Boundary terms in a cluster bound for the attractive Hubbard model on the decorated honeycomb lattice at n = 9/10

Spin-½ electrons move on an infinite two-dimensional lattice with sites A, B, C, D and E in each cell. Each cell's bonds, with the far end's cell offset in brackets, are A–C, B–C, B–D, B–E, D–A(1,0), E–A(0,1). Coordination numbers are 3 for A and B, and 2 for C, D and E.

  H = −Σ_bonds t T_ij + Σ_sites U d_i,

with T_ij = Σ_σ (c†_iσ c_jσ + h.c.), n_i = n_i↑ + n_i↓ and d_i = n_i↑ n_i↓. Here t = 1 and U = −3. There are n = 9/10 electrons per site, or 9/2 per cell, and e is the ground-state energy per site.

Take the cluster A00 B00 C00 D00 E00 A01, with sites numbered 1 to 6 in that order. Sites are named by position, so B10 is site B of cell (1,0). Which equalities between the means of equivalent operators raise its lower bound on e most, once the weights of H's own terms are optimized?

Bounds are rounded outwards (lower ones down, upper ones up). Gaps and percentages come from the printed numbers.

Averaging a ground state over the lattice's symmetries keeps its energy and gives equivalent terms equal means. The equivalent sites are A ~ B and C ~ D ~ E. So if a cluster operator h has the same total coefficient, for each type of term, as one cell of H − μ Σ n_i, then 5e − 4.5μ = ⟨h⟩, which is at least the lowest level λ of h over all sectors of particle number and Sᶻ. Each bound has its own best μ, and a cluster's means refer to a mixture of the lowest states of h with the right density. The cluster has the bonds 13 23 24 25 56. Equal weights give
  h = −1.2(T_13 + T_23 + T_24 + T_25 + T_56) − 2(d_1 + d_2 + d_6) − 3(d_3 + d_4 + d_5) − μ[(2/3)(n_1 + n_2 + n_6) + (n_3 + n_4 + n_5)],
and e ≥ −2.3721 at μ ≈ −2.00. The largest sector has 400 states. Some of the means that should agree are (uncertified)
  d_1 0.441, d_2 0.388;
  d_3 0.254, d_4 0.176;
  T_13 1.546, T_23 0.841, T_24 1.285;
  n_3 0.822, n_4 0.570.
The optimized weights, at μ = −1.57, round to
  h = −0.71(T_13 + T_56)/2 − 3.77(T_23 + T_25)/2 − 1.52 T_24 + 0.29(d_1 + d_6)/2 − 6.29 d_2 − 7.64(d_3 + d_5)/2 − 1.36 d_4 − 0.03(n_1 + n_6)/2 + 3.17 n_2 + 4(n_3 + n_5)/2 + 0.71 n_4.
With 0, 1, 2, … electrons the lowest levels are about 0.00, −0.88, −3.72, −3.82, −3.924, −3.922, −3.919, −3.80, −3.67, −3.42, −3.20, −0.28, 0.70. The proved minimum gives e ≥ [−3.9244 − 1.57 × 4.5]/5 ≥ −2.1979. A separate certificate, not shown, has less rounded coefficients, and its own minimum over all particle numbers gives −2.1971.

Upper bounds come from trial states. Uncorrelated sites, filled at random so as to minimize just the on-site terms, have energy −1.35. A BCS state (on-site pair amplitudes up to 0.29) gives e ≤ −2.0302. Separate strips holding 23/24 of the bonds, in matrix-product states of bond dimension 120, give e ≤ −2.0222. A gap is the distance from a lower bound to −2.0302, relative to the energy −1.35 + 2.0302 = 0.6802 gained over the uncorrelated sites.

If operators F and G are equivalent in the lattice, a multiple of F − G may be added to h, and the best one forces ⟨F⟩ = ⟨G⟩. Below, operators are averaged over the permutations generated by (1 6)(3 5). We write P_ij = c†_i↑ c†_i↓ c_j↓ c_j↑ + h.c., Y_ij = Σ_σ (c†_iσ c_jσ + h.c.)(n_i,−σ − n_j,−σ)² and R_kij = c†_k↑ c†_k↓ (c_i↓ c_j↑ + c_j↓ c_i↑) + h.c. For the five types of operator whose means disagree most, among simple ones on up to three orbitals, imposing just the most violated relation gives
  n_2 T_15 − n_2 T_14, with mean 0.286: e ≥ −2.1924;
  T_15 − T_14, with mean 0.280: e ≥ −2.1906;
  n_3 T_15 − n_3 T_14, with mean 0.274: e ≥ −2.1940;
  n_4 T_15 − n_3 T_46, with mean 0.268: e ≥ −2.1934;
  Y_15 − Y_14, with mean 0.232: e ≥ −2.1922.
Each step below makes such trials and keeps the best, reoptimizing all coefficients. An arrow is a translation, and ~ another symmetry.
step | F | G | their sites | ⟨F⟩, ⟨G⟩ before | both after | lower bound | its rise as a share of the starting gap
1 | T_15 | T_14 | A00 E00 ~ A00 D00 | −0.360, −0.640 | −0.485 | −2.1906 | 3.9%
2 | P_13 | P_24 | A00 C00 ~ B00 D00 | 0.404, 0.239 | 0.278 | −2.1843 | 3.8%
3 | n_2 d_4 | n_1 d_3 | B00 D00 ~ A00 C00 | 0.173, 0.104 | 0.152 | −2.1795 | 2.9%
4 | Y_15 | Y_14 | A00 E00 ~ A00 D00 | −0.275, −0.394 | −0.304 | −2.1763 | 1.9%
5 | R_435 | R_345 | D00 C00 E00 ~ C00 D00 E00 | 0.022, −0.021 | 0.002 | −2.1754 | 0.5%
6 | P_34 | P_35 | C00 D00 ~ C00 E00 | 0.129, 0.100 | 0.127 | −2.1748 | 0.4%
7 | n_2 n_3 | n_1 n_3 | B00 C00 ~ A00 C00 | 0.572, 0.535 | 0.557 | −2.1739 | 0.5%
8 | Y_13 | Y_24 | A00 C00 ~ B00 D00 | 0.792, 0.768 | 0.780 | −2.1734 | 0.3%
9 | n_4 T_35 | n_3 T_45 | D00 C00 E00 ~ C00 D00 E00 | 0.081, 0.046 | 0.061 | −2.1733 | 0.1%
10 | n_2 T_34 | n_2 T_35 | B00 C00 D00 ~ B00 C00 E00 | −0.172, −0.232 | −0.193 | −2.1729 | 0.2%
11 | n_3 n_4 | n_3 n_5 | C00 D00 ~ C00 E00 | 0.765, 0.735 | 0.755 | −2.1725 | 0.2%
12 | n_1 T_34 | n_1 T_35 | A00 C00 D00 ~ A00 C00 E00 | 0.340, 0.302 | 0.318 | −2.1725 | 0%
13 | n_1 n_3 n_4 | n_1 n_3 n_5 | A00 C00 D00 ~ A00 C00 E00 | 0.423, 0.396 | 0.403 | −2.1724 | 0.1%

At step 2 the largest mismatch, 0.184 between n_1 T_34 and n_1 T_35, would have gained 0.0010, against 0.0063 for the one kept.

Optimizing the weights of H's terms imposes 6 relations and gives −2.1971. Whole families, with S_i the spin at i, X_ij = Σ_σ (c†_iσ c_jσ + h.c.) n_i,−σ and S_ij = ½ c†_i σ c_j + h.c. (σ being the Pauli matrices), add to that:
family | more relations | lower bound | share of that gap closed
+ P_ij | 4 | −2.1862 | 6.5%
+ S_i·S_j | 4 | −2.1875 | 5.8%
+ n_k T_ij | 12 | −2.1879 | 5.5%
+ X_ij | 9 | −2.1880 | 5.5%
+ n_i d_j | 9 | −2.1886 | 5.1%
+ d_k T_ij | 12 | −2.1886 | 5.1%
+ n_k S_i·S_j | 12 | −2.1889 | 4.9%
+ S_k·S_ij | 12 | −2.1891 | 4.8%
+ n_i n_j | 4 | −2.1898 | 4.4%
+ Y_ij | 4 | −2.1900 | 4.3%
+ T_ij | 2 | −2.1903 | 4.1%
+ d_k S_i·S_j | 12 | −2.1914 | 3.4%
+ R_kij | 12 | −2.1919 | 3.1%
+ d_i d_j | 4 | −2.1925 | 2.8%
+ n_k n_i n_j | 3 | −2.1948 | 1.4%
+ the families on up to two orbitals together | 40 | −2.1712 | 16%
+ the families on up to three orbitals together | 115 | −2.1697 | 16%
The first eight families' largest mismatches at the optimized weights are P_13 0.421 against P_24 0.264; S_1·S_5 −0.007 against S_1·S_4 −0.030; n_2 T_15 −0.388 against n_2 T_14 −0.674; X_15 −0.167 against X_14 −0.333; n_2 d_4 0.175 against n_1 d_3 0.094; d_3 T_15 −0.103 against d_3 T_14 −0.201; n_2 S_1·S_5 −0.008 against n_2 S_1·S_4 −0.031; S_1·S_34 0.106 against S_1·S_35 0.051.
The last row took 7 s from a warm start, and the 13 chosen relations reach 90% of its gain over their starting point.

The gap 0.1395 of the best bound splits among the terms of H by the difference of their uncertified means:
term | coefficient per site | mean in the bound | in the best trial state | part of the gap
d_i on A and B | −1.2 | 0.3645 | 0.4417 | −0.0926
d_i on C, D and E | −1.8 | 0.2654 | 0.1931 | 0.1301
T_ij | −1.2 | 1.0455 | 0.9606 | 0.1019
These approximate parts add up to 0.1394.

Result: −2.1697 ≤ e ≤ −2.0302, a gap of 21%. The lower bound comes from adding the families on up to three orbitals together, by a separate certificate that is not shown.